Be³⁺ in an anisotropic trap, m = 2: a two-sided bound from Temple's inequality, and the terms that raise the lower bound

An electron moves at distance r from a charge 4 fixed at the origin, and at distance ρ from the z axis. A harmonic trap centred on the origin has frequency 3 along z and 10 across. E is the lowest level with angular momentum 2 about the z axis. In atomic units
  H = −∇²/2 + V, with V = −4/r + 50ρ² + 9z²/2.
The task is to bound E from both sides, without a basis set. Proved bounds are rounded outwards at each step, starting from unrounded values. The window and the final percentages come from the printed energies, and a number after “at most” is rounded up.

The configurations are 0 ≤ ρ ≤ r, and V = −4/r + 9r²/2 + 91ρ²/2. The lowest state is unique and has no nodes beyond those that its symmetry forces, so it is χ times a function of r and ρ, where χ = (x + iy)². As ∇²χ = 0, ∇²(χf) = χΔf, where Δf = ∇²f + 2∇χ·∇f/χ. Then
  |∇r|² = 1, |∇ρ|² = 1, ∇r·∇ρ = ρ/r, Δr = 6/r, Δρ = 5/ρ.

Let E₁ be the next level among states of this form, or the start of their continuum if there is none. On these states (H − E)(H − E₁) ≥ 0, as no level lies between. For a trial state with mean ⟨H⟩ < E₁ and variance σ² = ⟨H²⟩ − ⟨H⟩², that gives
  ⟨H⟩ − σ²/(E₁ − ⟨H⟩) ≤ E ≤ ⟨H⟩ (Temple's inequality).
E₁ may be replaced by a proved lower bound that is still above ⟨H⟩, but not by a variational estimate, which is too high. So first bound E₁ from below.

Share the kinetic energy between K = −κ∇²/2 − 4/r and L = −η²∇²/2 + 50ρ² + 9z²/2, with κ + η² = 1.
Take K first. This is hydrogen-like, with levels −8/(κn²), and among all states with this symmetry there is one with n = 3 below those with n = 4. So its two lowest levels are at least K₀ = −8/(9κ) and K₁ = −1/(2κ).
Now take L. This is an oscillator with frequencies 10η across the axis and 3η along it. So its two lowest levels are at least L₀ = 31.5η and L₁ = 37.5η.
By Weyl's inequality, E₁ is at least K₁ + L₀ and at least K₀ + L₁. Scan η from 0 to 0.95 in steps of 0.05. Some of the results, including the best, are:
  η | K₁ + L₀ | K₀ + L₁
  0 | −0.50 | −0.89
  0.3 | 8.90 | 10.27
  0.6 | 18.11 | 21.11
  0.9 | 25.71 | 29.07
The best is η = 0.9, which proves E₁ ≥ 29.07.

So use E₁ ≥ 29.07. Now take ψ = χP exp(−S). For any function g,
  H(χg exp(−S)) = χ(Wg + ∇S·∇g − Δg/2) exp(−S), with W = V + ΔS/2 − |∇S|²/2.
The variance is the mean square of Hψ/ψ − ⟨H⟩, the deviation of the local energy. Each round shows how much of it lies in a few regions, but chooses its term by scanning a fixed list of 18 terms for P and 3 for S, with S limited to three terms in all. A constant in a denominator is tried at two values, and the better is used. Terms are ranked by the lower bound that they give. The best term, one of the next four, the one with the lowest ⟨H⟩ and a few drawn at random are shortlisted and optimized more thoroughly, and the best of them is kept. A large variational calculation, which is no part of the proof, is done first to set the regions and the constants, to measure gains and to judge when to stop.
The tables below are only computed. Those of the shortlists use unrounded values, and leave out near-ties with the best. For each state that is kept, P is optimized again after S is rounded, and ⟨H⟩ and σ² are enclosed by quadrature with rigorous error bounds.

Start with S = 6.2r and P = 1. The local energy is
  W = 14.6/r − 19.22 + 4.5r² + 45.5ρ²,
so its mean and variance follow from those of its terms, which are shown rounded:
  term | mean | covariances with the terms so far
  1/r | 2.06667 | 0.8542
  r² | 0.36420 | −0.1882, 0.08053
  ρ² | 0.31217 | −0.1613, 0.06903, 0.06497
Then ⟨H⟩ ≈ 26.796 and σ² ≤ 108. Temple's correction is at most 108/2.27 ≤ 47.6, which proves −20.9 ≤ E ≤ 26.80.

Round 1. Of four regions, which may overlap, those with the most variance are:
  region | probability | share of σ² | mean deviation there
  r < 0.4 | 23% | 47% | 8
  r > 0.8 | 14% | 34% | 10
  ρ < 0.3 | 13% | 47% | 12
With S = αr, some shortlisted terms for P have these values of ∇S·∇g − Δg/2:
  g = 1/(1 + r²): 7/(1 + r²)² − 2αr/(1 + r²)² − 4r²/(1 + r²)³
  g = ρ²/(1 + r²): −6/(1 + r²) + 2αρ²/(r(1 + r²)) + 11ρ²/(1 + r²)² − 2αrρ²/(1 + r²)² − 4r²ρ²/(1 + r²)³
  g = ρ⁶/r⁵: −30ρ⁴/r⁵ + 30ρ⁶/r⁷ + αρ⁶/r⁶
  g = ρ²: 2αρ²/r − 6
With all the parameters optimized again for each shortlisted term:
  term | its coefficient | ⟨H⟩ | σ² | lower bound
  1/(1 + r²) in P | −0.98 | 25.210 | 15.8 | 21.11
  ρ²/(1 + r²) in P | −1.5 | 25.438 | 51.3 | 11.3
  ρ⁶/r⁵ in P | −0.67 | 26.061 | 84.7 | −2.1
  ρ² in P | −0.48 | 25.800 | 64.5 | 6.1
  ρ² in S | 3.7 | 24.708 | 5.68 | 23.41
Keep ρ² in S. Rounded, S = 2.3r + 3.7ρ² and P = 1.
Then ⟨H⟩ ≈ 24.711 and σ² ≤ 5.70. Temple's correction is at most 5.70/4.35 ≤ 1.32, which proves 23.39 ≤ E ≤ 24.72.

Round 2. Of four regions, which may overlap, those with the most variance are:
  region | probability | share of σ² | mean deviation there
  r < 0.4 | 13% | 18% | 1.5
  r > 0.8 | 20% | 58% | 2.7
  ρ < 0.3 | 9% | 19% | 2.5
With S = αr + βρ², some shortlisted terms for P have these values of ∇S·∇g − Δg/2:
  g = ρ²/(1 + r²): −6/(1 + r²) + 2αρ²/(r(1 + r²)) + 4βρ²/(1 + r²) + 11ρ²/(1 + r²)² − 2αrρ²/(1 + r²)² − 4βρ⁴/(1 + r²)² − 4r²ρ²/(1 + r²)³
  g = ρ⁴/r²: −16ρ²/r² + 11ρ⁴/r⁴ + 2αρ⁴/r³ + 8βρ⁴/r² − 4βρ⁶/r⁴
  g = ρ⁶/r⁵: −30ρ⁴/r⁵ + 30ρ⁶/r⁷ + αρ⁶/r⁶ + 12βρ⁶/r⁵ − 10βρ⁸/r⁷
  g = r²: −7 + 2αr + 4βρ²
  g = rρ²: −6r − 5ρ²/r + 3αρ² + 4βrρ² + 2βρ⁴/r
With all the parameters optimized again for each shortlisted term:
  term | its coefficient | ⟨H⟩ | σ² | lower bound
  r² − ρ² in S | 1.7 | 24.34437 | 0.0555 | 24.3326
  ρ²/(1 + r²) in P | 2.7 | 24.44424 | 1.76 | 24.064
  ρ⁴/r² in P | 2.2 | 24.47897 | 2.72 | 23.886
  ρ⁶/r⁵ in P | 0.31 | 24.60371 | 4.40 | 23.619
  r² in P | 16 | 24.35031 | 0.559 | 24.232
  rρ² in P | −0.42 | 24.57508 | 3.47 | 23.803
Keep r² − ρ² in S. Rounded, S = 1.13r + 4.6ρ² + 1.7(r² − ρ²) and P = 1.
Then ⟨H⟩ ≈ 24.34447 and σ² ≤ 0.0561. Temple's correction is at most 0.0561/4.72 ≤ 0.0119, which proves 24.3325 ≤ E ≤ 24.3445.

Round 3. Of four regions, which may overlap, those with the most variance are:
  region | probability | share of σ² | mean deviation there
  r < 0.4 | 14% | 17% | 0.02
  r > 0.8 | 11% | 47% | −0.04
  ρ < 0.3 | 9% | 29% | 0.18
With S = αr + βρ² + γ(r² − ρ²), some shortlisted terms for P have these values of ∇S·∇g − Δg/2:
  g = r² − ρ²: −1 + 2αr − 2αρ²/r + 4γr² − 4γρ²
  g = ρ⁴/r²: −16ρ²/r² + 11ρ⁴/r⁴ + 2αρ⁴/r³ + 8βρ⁴/r² − 4βρ⁶/r⁴ − 4γρ⁴/r² + 4γρ⁶/r⁴
  g = r: −3/r + α + 2βρ²/r + 2γr − 2γρ²/r
  g = ρ²/r: −6/r + 4ρ²/r³ + αρ²/r² + 4βρ²/r − 2βρ⁴/r³ − 2γρ²/r + 2γρ⁴/r³
With all the parameters optimized again for each shortlisted term:
  term | its coefficient | ⟨H⟩ | σ² | lower bound
  r² − ρ² in P | no gain (meaning under about 1% of what is left to gain)
  ρ⁴/r² in P | 0.044 | 24.344164 | 0.0539 | 24.33276
  r in P | −0.45 | 24.344719 | 0.0533 | 24.33344
  ρ²/(r(1 + r)) in P | 0.15 | 24.342785 | 0.0235 | 24.33782
  ρ²/(1 + r²) in P | 0.54 | 24.342462 | 0.00742 | 24.34089
  ρ²/r in P | 0.14 | 24.342652 | 0.0187 | 24.33870
Keep ρ²/(1 + r²) in P. Rounded, S = 1.35r + 4.68ρ² + 1.45(r² − ρ²) and P = 1 + 0.54ρ²/(1 + r²).
Then ⟨H⟩ ≈ 24.342459 and σ² ≤ 0.00746. Temple's correction is at most 0.00746/4.72 ≤ 0.00159, which proves 24.34086 ≤ E ≤ 24.34246.

Round 4. Of four regions, which may overlap, those with the most variance are:
  region | probability | share of σ² | mean deviation there
  r < 0.4 | 14% | 21% | −0.04
  r > 0.8 | 11% | 42% | −0.03
  ρ < 0.3 | 9% | 21% | 0.01
With S = αr + βρ² + γ(r² − ρ²), some shortlisted terms for P have these values of ∇S·∇g − Δg/2:
  g = rρ²: −6r − 5ρ²/r + 3αρ² + 4βrρ² + 2βρ⁴/r + 2γrρ² − 2γρ⁴/r
  g = ρ²: −6 + 2αρ²/r + 4βρ²
With all the parameters optimized again for each shortlisted term:
  term | its coefficient | ⟨H⟩ | σ² | lower bound
  ρ²/(0.2 + r²) in P | 0.044 | 24.342366 | 0.00513 | 24.34128
  rρ² in P | −0.069 | 24.342425 | 0.00676 | 24.34100
  ρ² in P | −0.19 | 24.342394 | 0.00634 | 24.34105
  ρ²/(0.3 + r) in P | 0.16 | 24.342396 | 0.00544 | 24.34125
  ρ²/(r(1 + r)) in P | 0.055 | 24.342380 | 0.00504 | 24.34131
  ρ⁴/r² in P | 0.090 | 24.342250 | 0.00359 | 24.34149
Keep ρ⁴/r² in P. Rounded, S = 1.36r + 4.74ρ² + 1.42(r² − ρ²) and P = 1 + 0.53ρ²/(1 + r²) + 0.09ρ⁴/r².
Then ⟨H⟩ ≈ 24.3422668 and σ² ≤ 0.00376. Temple's correction is at most 0.00376/4.72 ≤ 7.97×10⁻⁴, which proves 24.341469 ≤ E ≤ 24.342267.

Round 5. Of four regions, which may overlap, those with the most variance are:
  region | probability | share of σ² | mean deviation there
  r < 0.4 | 14% | 42% | −0.01
  r > 0.8 | 11% | 33% | −0.06
  ρ < 0.3 | 9% | 46% | 0.06
With S = αr + βρ² + γ(r² − ρ²), some shortlisted terms for P have these values of ∇S·∇g − Δg/2:
  g = 1/(1 + r²): 7/(1 + r²)² − 2αr/(1 + r²)² − 4βρ²/(1 + r²)² − 4γr²/(1 + r²)² + 4γρ²/(1 + r²)² − 4r²/(1 + r²)³
  g = ρ⁴: −16ρ² + 4αρ⁴/r + 8βρ⁴
  g = r³: −12r + 3αr² + 6βrρ² + 6γr³ − 6γrρ²
With all the parameters optimized again for each shortlisted term:
  term | its coefficient | ⟨H⟩ | σ² | lower bound
  rρ² in P | no gain
  1/(1 + r²) in P | 0.18 | 24.3421976 | 0.00217 | 24.341739
  ρ²/(0.2 + r²) in P | 0.043 | 24.3421938 | 0.00153 | 24.341869
  ρ⁴ in P | 0.060 | 24.3422278 | 0.00310 | 24.341572
  ρ²/(0.3 + r) in P | 0.18 | 24.3421977 | 0.00138 | 24.341906
  r³ in P | 0.15 | 24.3421928 | 0.00208 | 24.341753
Keep ρ²/(0.3 + r) in P, although r³ in P gives a lower ⟨H⟩. Rounded, S = 1.36r + 4.75ρ² + 1.405(r² − ρ²) and P = 1 + 0.29ρ²/(1 + r²) + 0.1ρ⁴/r² + 0.177ρ²/(0.3 + r).
Then ⟨H⟩ ≈ 24.3421947 and σ² ≤ 0.00138. Temple's correction is at most 0.00138/4.72 ≤ 2.93×10⁻⁴, which proves 24.341901 ≤ E ≤ 24.342195.

Round 6. Of four regions, which may overlap, those with the most variance are:
  region | probability | share of σ² | mean deviation there
  r > 0.8 | 11% | 55% | −0.008
  ρ < 0.3 | 9% | 26% | within ±0.0005
  ρ > 0.8 | 3% | 21% | −0.006
With S = αr + βρ² + γ(r² − ρ²), some shortlisted terms for P have these values of ∇S·∇g − Δg/2:
  g = ρ⁴/r: −16ρ²/r + 6ρ⁴/r³ + 3αρ⁴/r² + 8βρ⁴/r − 2βρ⁶/r³ − 2γρ⁴/r + 2γρ⁶/r³
With all the parameters optimized again for each shortlisted term:
  term | its coefficient | ⟨H⟩ | σ² | lower bound
  ρ² in P | −0.39 | 24.3421668 | 4.19×10⁻⁴ | 24.342078
  ρ²/(1 + r) in P | −2.0 | 24.3421668 | 5.01×10⁻⁴ | 24.342061
  ρ⁴/r in P | 0.34 | 24.3421741 | 8.94×10⁻⁴ | 24.341985
Keep ρ² in P. Rounded, S = 1.376r + 4.41ρ² + 1.384(r² − ρ²) and P = 1 + 0.295ρ²/(1 + r²) + 0.055ρ⁴/r² + 0.253ρ²/(0.3 + r) − 0.397ρ².
Then ⟨H⟩ ≈ 24.34216725 and σ² ≤ 4.26×10⁻⁴. Temple's correction is at most 4.26×10⁻⁴/4.72 ≤ 9.03×10⁻⁵, which proves 24.3420769 ≤ E ≤ 24.3421673.
Only six rounds were planned, so stop here.

The window is 9.0×10⁻⁵ wide. The large variational calculation gives E ≈ 24.3421525 and E₁ ≤ 32.95 (computed). So 84% of the window lies below E, and a better bound on E₁ could cut Temple's correction by at most 46%.